Moment hierarchy for the spin-1/2 anisotropic XY model on a 1/4-depleted square lattice, J = (1, 1), η = −0.5

Spins 1/2 with Pauli matrices X, Y, Z sit on an infinite square lattice with 1/4 of its sites removed. Its 2D cell has three sites (A1, A2, B), and A2(1,0) is A2 shifted by (1,0) cells. Each cell's four bonds form two symmetry classes:
class 1, J₁ = 1: A1–A2, A1–A2(1,0) (making chains)
class 2, J₂ = 1: A1–B(0,−1), A2–B (making three-site paths)
H = Σ J (XᵢXⱼ + η YᵢYⱼ) counts each bond once, with η = −0.5. Bound the ground-state energy per site, e.

Bounds and proved ranges are rounded outwards (lower ends down, upper ends up). Gaps and percentages come from the printed numbers.

Let x₁, x₂ be the means of ⟨XX⟩ over each class and y₁, y₂ those of ⟨YY⟩ over each class. Then e = (2/3)x₁ + (2/3)x₂ − (1/3)y₁ − (1/3)y₂. One bond splits into blocks with ZZ = −1 and 1, with levels −0.5, 0.5, −1.5, 1.5. Term by term, e ≥ −(4/3) × 1.5 = −2.0000.

Any state bounds e from above. These repeat a unit along the given cell vectors, perhaps with commuting or disjoint gates on top, so that interval arithmetic can evaluate them on the infinite lattice.
optimized unit | repeated by | e ≤
six unentangled spins | (1,2) (1,0) | −1.3333
six spins with 8 commuting gates exp(−iθSᶻSᶻ), one a bond, in local axes | (1,2) (1,0) | −1.3806
one 13-site and one 11-site cluster | (2,2) (2,−2) | −1.3709
one 13-site and one 11-site cluster joined by six 4-site gates | (2,2) (2,−2) | −1.3822

The matrix ⟨P†Q⟩ over any list of operators is positive semidefinite in every state. A ground state averaged over symmetries keeps its energy, so entries can be equated under translations and 4 point operations, and many vanish or coincide by spin symmetries and time reversal. Optimizing over the remaining entries, or moments, is a semidefinite program, whose dual certificate is verified in interval arithmetic. Lists are centred on A1 and B, with 1 included, and reach is the sum of an operator's sites' distances from the centre, in bonds. For example, with A1, A2, B(0,−1), A2(1,0) as sites 0 to 3, the matrix's real part includes
P \ Q | X₀ | X₁ | X₂ | iZ₀Y₂ | iZ₀Y₃
X₀ | 1 | x₁ | x₂ | y₂ | y₁
X₁ | x₁ | 1 | ⟨X₁X₂⟩ | 0 | 0
X₂ | x₂ | ⟨X₁X₂⟩ | 1 | −⟨Z₀Z₂⟩ | 0
iZ₀Y₂ | y₂ | 0 | −⟨Z₀Z₂⟩ | 1 | ⟨Y₂Y₃⟩
iZ₀Y₃ | y₁ | 0 | 0 | ⟨Y₂Y₃⟩ | 1

rung | operators added (how many at each centre) | moments | e ≥ | relative gap to −1.3822 | uncertified x₁, x₂, y₁, y₂ | seconds
1 | X, Y, Z to reach 1 (12+9); H's own bond strings to reach 1 (6+4) | 15 | −1.4908 | 7.9% | −0.89, −0.89, 0.45, 0.45 | <0.1
2 | X, Y, Z to reach 3 (51+45); H's own bond strings to reach 7 (60+52) | 324 | −1.4908 | 7.9% | −0.89, −0.89, 0.45, 0.45 | 0.1
3 | other Pauli strings on bonds to reach 3 (56+42) | 547 | −1.3980 | 1.1% | −0.94, −0.96, 0.17, 0.23 | 0.2
4 | products of spins two steps apart to reach 2 (72+45) | 1180 | −1.3914 | 0.67% | −0.94, −0.96, 0.16, 0.21 | 0.6
5 | three-spin products to reach 2 (81+27) | 1264 | −1.3857 | 0.25% | −0.95, −0.96, 0.15, 0.19 | 0.8
6 | H's own bond strings to reach 9 (90+84); products of spins two steps apart to reach 4 (162+135); three-spin products to reach 5 (270+189) | 4395 | −1.3836 | 0.10% | −0.95, −0.97, 0.13, 0.18 | 13
Three-spin products live on connected triples.

Starting from rung 5's −1.3857, each group of operators is either dropped or extended by one shell, and the extensions' gains were used to choose rung 6:
operators | e ≥ if dropped | next reach (how many) | moments | e ≥ if extended
X, Y, Z | −1.3862 | 4 (84+75) | 1738 | −1.3856
H's own bond strings | −1.3884 | 9 (90+84) | 1650 | −1.3851
other Pauli strings on bonds | −1.3864 | 5 (112+98) | 1876 | −1.3853
products of spins two steps apart | −1.3863 | 4 (162+135) | 2557 | −1.3848
three-spin products | −1.3914 | 3 (216+135) | 1588 | −1.3842
Dropping three-spin products costs most, 0.0057 or 163% of that rung's gap. Of the extensions that were run, that of three-spin products gains most, 0.0015 or 43% of that rung's gap. Adding other Pauli strings on bonds gained 0.0928 at first, but only 0.0007 of that is lost by dropping them now.

Rung 6 raises the −2.0000 found by hand to −1.3836, with a separate certificate that isn't printed. So −1.3836 ≤ e ≤ −1.3822. Diagonalizing 12 sites with periods (2,0) (1,2) gives an uncertified −1.3834. Minimizing and maximizing a mean under rung 5 and e ≤ −1.3822 bounds it too.
symmetry-averaged mean | rung 6, uncertified | best trial state | proved range
x₁ | −0.952 | −0.956 | −0.972 to −0.914
x₂ | −0.967 | −0.970 | −0.981 to −0.939
y₁ | 0.135 | 0.126 | not run
y₂ | 0.178 | 0.169 | 0.126 to 0.256
XX on A1–B (2 steps) | 0.938 | not run | 0.888 to 0.964
XX on A1–A1(1,0) (2 steps) | 0.935 | not run | 0.884 to 0.963
XX on A1–A1(0,1) (3 steps) | −0.935 | not run | −0.964 to −0.880
XX on A1–B(1,−1) (3 steps) | −0.937 | not run | not run
XX on A1–A2(1,1) (4 steps) | 0.935 | not run | not run

At other values of η, rung 5 and a state with commuting gates, its repeating unit and angles chosen afresh for each row, give these bounds, beside the rung's uncertified means:
η | e ≥ | e ≤ | relative gap | x₁ | x₂ | y₁ | y₂ | XX on A1–B
−1.1 | −1.6979 | −1.6294 | 4.2% | −0.43 | −0.50 | 0.70 | 0.77 | 0.29
−0.9 | −1.5380 | −1.4785 | 4.0% | −0.71 | −0.78 | 0.41 | 0.49 | 0.64
−0.7 | −1.4438 | −1.4238 | 1.4% | −0.87 | −0.91 | 0.24 | 0.31 | 0.84
−0.3 | −1.3513 | −1.3506 | 0.052% | −0.98 | −0.99 | 0.08 | 0.10 | 0.98
−0.1 | −1.3353 | −1.3352 | 0.0075% | −1.00 | −1.00 | 0.03 | 0.03 | 1.00
0.3 | −1.3513 | −1.3506 | 0.052% | −0.98 | −0.99 | −0.08 | −0.10 | 0.98